Weighted Anderson clusters for a spin-(½, ½, ½, ½, 1, ½) Heisenberg branched chain with six sites and three pendant spins per cell

Each cell n ∈ ℤ has spins aₙ, bₙ, cₙ, dₙ, fₙ and gₙ of lengths ½, ½, ½, ½, 1 and ½ (ħ = 1), and

H = Σₙ [0.75 (aₙ·bₙ + dₙ·fₙ + fₙ·gₙ + fₙ·aₙ₊₁) + aₙ·cₙ + cₙ·fₙ].

Bound the ground-state energy per cell, e, by sharing each coupling among its copies in a finite cluster, equally and then optimally.

Gaps and percentage ranges come from the printed, rounded bounds, and the ranges are rounded outwards (lower ends down, upper ends up).

If the translates of K add up to H, then e is at least K's lowest level. All bounds are verified and rounded outwards. On the consecutive sites a₁, b₁, c₁, d₁, f₁, g₁, a₂ (written a₁…a₂), equal shares give

K = (3/4) (a₁·b₁ + d₁·f₁ + f₁·g₁ + f₁·a₂) + a₁·c₁ + c₁·f₁.

The sectors of K begin at −2.822 for total spin 0 (9 multiplets), −3.1854 for 1 (19), −2.202 for 2 (15), −0.542 for 3 (6) and 2.0625 for 4 (1). So e ≥ −3.186.

On a₁…b₂, equal shares give

K = (3/8) (a₁·b₁ + a₂·b₂) + a₁·c₁ + c₁·f₁ + (3/4) (d₁·f₁ + f₁·g₁ + f₁·a₂).

The sectors of K begin at −3.174 for total spin ½ (28 multiplets), −2.958 for 3/2 (34), −2.212 for 5/2 (21), −0.546 for 7/2 (7) and 2.0625 for 9/2 (1). So e ≥ −3.174.

The lowest multiplet has ⟨a₁·b₁⟩ = −0.36 and ⟨a₂·b₂⟩ = −0.53. To first order, moving part of a positive coupling to a copy with a higher mean raises the level. Optimizing and rounding gives

K = 0.5 a₁·b₁ + 0.25 a₂·b₂ + a₁·c₁ + c₁·f₁ + 0.75 d₁·f₁ + 0.75 f₁·g₁ + 0.75 f₁·a₂.

The sectors of K begin at −3.1613 for total spin ½, −3.018 for 3/2, −2.206 for 5/2, −0.544 for 7/2 and 2.0625 for 9/2. So e ≥ −3.162.

Matrix-product states of bond dimension χ give e ≤ −2.907 (χ = 2), −2.993 (χ = 4), −3.026 (χ = 8) and −3.031 (χ = 16 to 48). For 12 of the 31 clusters tried, picked by their results, the table has the lower bound with equal shares, that level's total spin, and the bound with optimized shares. A gap is the distance to −3.031 as a fraction of |e| ≈ 3.031.

cluster | spins | states | equal shares | total spin | gap | optimized | gap | time
a₁…a₂ | 7 | 192 | −3.186 | 1 | 5.1% | −3.186 | 5.1% | 0.01 s
a₁…b₂ | 8 | 384 | −3.174 | ½ | 4.7% | −3.162 | 4.3% | 0.05 s
a₁…c₂ | 9 | 768 | −3.158 | 0 | 4.2% | −3.123 | 3.0% | 0.06 s
b₁…d₂ | 9 | 768 | −3.221 | degenerate | 6.3% | −3.221 | 6.3% | 0.01 s
g₁…b₃ | 9 | 768 | −3.174 | degenerate | 4.7% | −3.162 | 4.3% | 0.05 s
c₁…f₂ | 9 | 1152 | −3.204 | ½ | 5.7% | −3.117 | 2.8% | 0.07 s
d₁…g₂ | 9 | 1152 | −3.224 | ½ | 6.4% | −3.185 | 5.1% | 0.05 s
f₁…a₃ | 9 | 1152 | −3.166 | 3/2 | 4.5% | −3.081 | 1.6% | 0.07 s
f₁…b₃ | 10 | 2304 | −3.206 | 1 | 5.8% | −3.076 | 1.5% | 0.1 s
f₁…c₃ | 11 | 4608 | −3.252 | ½ | 7.3% | −3.073 | 1.4% | 0.3 s
b₁…a₃ | 12 | 9216 | −3.144 | degenerate | 3.7% | −3.074 | 1.4% | 0.4 s
c₁…c₃ | 13 | 18432 | −3.115 | ½ | 2.8% | −3.064 | 1.1% | 1 s

So −3.064 ≤ e ≤ −3.031. The lower bound comes from the row c₁…c₃, whose shares are listed below. Optimized, f₁…a₃ already beats the −3.115 of 13 spins with equal shares. The cluster b₁…d₂, which cuts a₁·b₁, a₁·c₁ on the left and c₂·f₂, d₂·f₂ on the right, leaves an optimized gap of 0.190, which is 3.8 times the 0.050 of f₁…a₃, which cuts c₁·f₁, d₁·f₁ on the left and a₃·b₃, a₃·c₃ on the right.

On c₁…c₃, the rounded shares below, listed from left to right, prove e ≥ −3.064. At the optimum, some state of the lowest level gives all copies of a term one mean. The means are uncertified.

term | copies' means at equal shares | new shares | common mean at the optimum | trial state
aₙ·bₙ | −0.51, −0.39 | 0.6, 0.15 | −0.487 | −0.505
aₙ·cₙ | −0.32, −0.52 | 0.9, 0.1 | −0.350 | −0.325
cₙ·fₙ | −0.87, −0.75 | 0.1, 0.9 | −0.755 | −0.749
dₙ·fₙ | −0.77, −0.81 | 0.12, 0.63 | −0.803 | −0.806
fₙ·gₙ | −0.77, −0.81 | 0.12, 0.63 | −0.803 | −0.806
fₙ·aₙ₊₁ | −0.49, −0.47 | 0.36, 0.39 | −0.520 | −0.495

The classical energy is −2.0625, so fluctuations deepen it by 46.9 to 48.6%. Linear spin-wave theory gives −2.9480, above [−3.064, −3.031].

With coupling J on aₙ·bₙ, dₙ·fₙ, fₙ·gₙ and fₙ·aₙ₊₁, the cluster a₁…b₂ has these rounded best shares. The upper bounds use χ ≤ 16.

J | equal-share bound | shares of aₙ·bₙ | e ≥ | e ≤
0.375 | −2.182 | 0.3, 0.075 | −2.165 | −2.085
1.125 | −4.207 | 0.7, 0.425 | −4.203 | −4.034
1.5 | −5.270 | 0.78, 0.72 | −5.270 | −5.074
2.25 | −7.458 | 0.9, 1.35 | −7.451 | −7.217